Two-sided Dirac bounds for a muon bound to an exponential Ag nucleus

In the continuum in three dimensions (ħ = c = 1, unit mass), the radial Dirac equations are G′ + κG/r = (1 + E − V)F and F′ − κF/r = (1 − E + V)G, with V = −0.343[1/r − (1/r + 0.72)e^(−1.44r)]. This models a fixed nucleus with Z = 47, with rounded parameters and no other forces, and mc² is taken as 105.7 MeV. Bound the lowest level above −1 for κ = −1 (1s1/2), κ = −2 (2p3/2) and κ = 1 (2p1/2). Errors are relative to the binding energy 1 − E.

Bounds are rounded outwards (lower ones down, upper ones up). Errors come from the printed numbers.

Eliminating F shows that Q = ∫[(G′ + κG/r)²/(1 + E − V) + (1 − E + V)G²] dr vanishes on an eigenfunction. Its denominator is positive for E > −1, as V ≤ 0. Completing the square with any guess y(r) for −F/G gives Q ≥ ∫(1 + y²)(L − E)G² dr, where L = V + (1 − y² + y′ − 2κy/r)/(1 + y²). So E ≥ inf L. Since Q falls as E rises, any G with Q < 0 at a trial energy under 1 puts a level below it (Talman's minimax). Averages are taken in G². From a simple start, and with coefficients from convex optimization, each step adds the term that does best and can be rounded and proved in interval arithmetic, with near ties going to the shorter formula. A few of the others, picked by rank, are compared with it, using unrounded and uncertified optima. The tables give L at a few radii, the lower bound's error, and the time to round and prove it. Errors are measured from the middle of a validated node count's interval.

Take κ = −1 (1s1/2). As V ≥ −0.343/r, E ≥ √(1 − 0.343²) ≥ 0.9393 (33%).
1. With y = 0.15, L = V + (0.9775 + 0.3/r)/1.0225 ≥ 0.9439, tightest at r ≈ 3.3.
2. Adding e^(−0.5r) removes 91% of the error. That gain would be 90% as large with r/√(4 + r²) and 30% with r/(5 + r). With y = 0.145 − 0.127e^(−0.5r), y′ + 2y/r = 0.29/r + 0.0635(r − 4)e^(−0.5r)/r and L ≥ 0.95331, tightest at r ≈ 1.9 and 7.7.
3. Adding r/√(4 + r²) removes 72% of the error. That gain would be 92% as large with r e^(−2r) and 10% with r/(10 + r). With y = 0.08 − 0.08e^(−0.5r) + 0.0632r/√(4 + r²), y′ + 2y/r = 0.16/r + 0.04(r − 4)e^(−0.5r)/r + 0.1264(6 + r²)/(4 + r²)^(3/2) and L ≥ 0.95401, tightest at r ≈ 2.3 and 6.1.
4. Adding r/(4 + r²) removes 71% of the error. That gain would be 60% as large with r e^(−0.2r) and 36% with r e^(−0.5r). With y = 0.02 − 0.0174e^(−0.5r) + 0.13077r/√(4 + r²) − 0.0437r/(4 + r²), y′ + 2y/r = 0.04/r + 0.0087(r − 4)e^(−0.5r)/r + 0.26154(6 + r²)/(4 + r²)^(3/2) − 0.0437(12 + r²)/(4 + r²)² and L ≥ 0.954205, tightest at r ≈ 3.0 and 8.2.
A node count gives 0.95428503 < E < 0.95428504.
step | L(0.9) | L(2.6) | L(5) | L(8.6) | L(10) | error | time
1 | 1.0727 | 0.9459 | 0.9463 | 0.9502 | 0.9510 | 23% | 20 ms
2 | 0.96459 | 0.95395 | 0.95405 | 0.95338 | 0.95365 | 2.1% | 60 ms
3 | 0.95574 | 0.95405 | 0.95408 | 0.95434 | 0.95471 | 0.60% | 0.1 s
4 | 0.954321 | 0.954234 | 0.954286 | 0.954208 | 0.954239 | 0.18% | 0.3 s
G = r e^(−0.25r) has ⟨V⟩ ≈ −0.0758260 and ⟨0.25²/(1.95497 − V)⟩ ≈ 0.0307897, whose sum is below −0.04503, so E ≤ 0.95497 (1.5%). G = r e^(−0.289√(r² + 4)) has ⟨V⟩ ≈ −0.078794581 and ⟨(0.289r/√(4 + r²))²/(1.9542887 − V)⟩ ≈ 0.033083234, whose sum is below −0.0457113, so E ≤ 0.9542887 (0.0080%). The Schrödinger equation gives about 0.954640, rest mass included, which these bounds exclude even without the node count.

Take κ = −2 (2p3/2). As V ≥ −0.343/r, E ≥ √(1 − (0.343/2)²) ≥ 0.98518 (0.75%).
1. With y = 0.0864, L = V + (0.99253504 + 0.3456/r)/1.00746496 ≥ 0.98518, tightest at r = ∞.
2. Adding e^(−0.5r) removes 42% of the error. That gain would be 50% as large with r/√(4 + r²). With y = 0.0859 − 0.03e^(−0.5r), y′ + 4y/r = 0.3436/r + 0.015(r − 8)e^(−0.5r)/r and L ≥ 0.985227, tightest at r ≈ 13.
A node count gives 0.985290905 < E < 0.985290906.
step | L(4) | L(8.1) | L(14) | L(21) | L(30) | error | time
1 | 0.98624 | 0.98519 | 0.98518 | 0.98518 | 0.98518 | 0.75% | 20 ms
2 | 0.985304 | 0.985300 | 0.985229 | 0.985260 | 0.985287 | 0.43% | 80 ms
G = r² e^(−0.17r) has ⟨V⟩ ≈ −0.029053395 and ⟨0.17²/(1.9852946 − V)⟩ ≈ 0.014347970, whose sum is below −0.0147054, so E ≤ 0.9852946 (0.025%). G = r² e^(−0.173√(r² + 2.25)) has ⟨V⟩ ≈ −0.0292677468 and ⟨(0.173r/√(2.25 + r²))²/(1.9852916 − V)⟩ ≈ 0.0145592684, whose sum is below −0.0147084, so E ≤ 0.9852916 (0.0047%).

Take κ = 1 (2p1/2).
1. With y = −1.344/r + 0.08, y′ − 2y/r = 4.032/r² − 0.16/r and L ≥ 0.984, tightest at r ≈ 11.
2. Adding r/(2 + r) removes 95% of the error. That gain would be 99% as large with 1/(0.5 + r). With y = −1.344/r + 0.012 + 0.07487r/(2 + r), y′ − 2y/r = 4.032/r² − 0.024/r − 0.14974(1 + r)/(2 + r)² and L ≥ 0.984895, tightest at r ≈ 5.1 and 15.
A node count gives 0.98493910 < E < 0.98493912.
step | L(3) | L(7.8) | L(13) | L(21) | L(30) | error | time
1 | 0.99952 | 0.98450 | 0.98407 | 0.98468 | 0.98524 | 6.2% | 90 ms
2 | 0.98602 | 0.984923 | 0.984898 | 0.984904 | 0.984922 | 0.29% | 0.1 s
G = r² e^(−0.18r) has ⟨V⟩ ≈ −0.030741581 and ⟨(3/r − 0.18)²/(1.9849457 − V)⟩ ≈ 0.015687195, whose sum is below −0.0150543, so E ≤ 0.9849457 (0.044%). G = r^1.99 e^(−0.176r) has ⟨V⟩ ≈ −0.030214414 and ⟨(2.99/r − 0.176)²/(1.984941 − V)⟩ ≈ 0.015155407, whose sum is below −0.015059, so E ≤ 0.984941 (0.013%).

Without the node counts, the best bounds above put E(−2) − E(−1) between 3.270 and 3.286 MeV, and E(1) − E(−2) between −0.042 and −0.030 MeV, which fixes the sign of this spin–orbit splitting.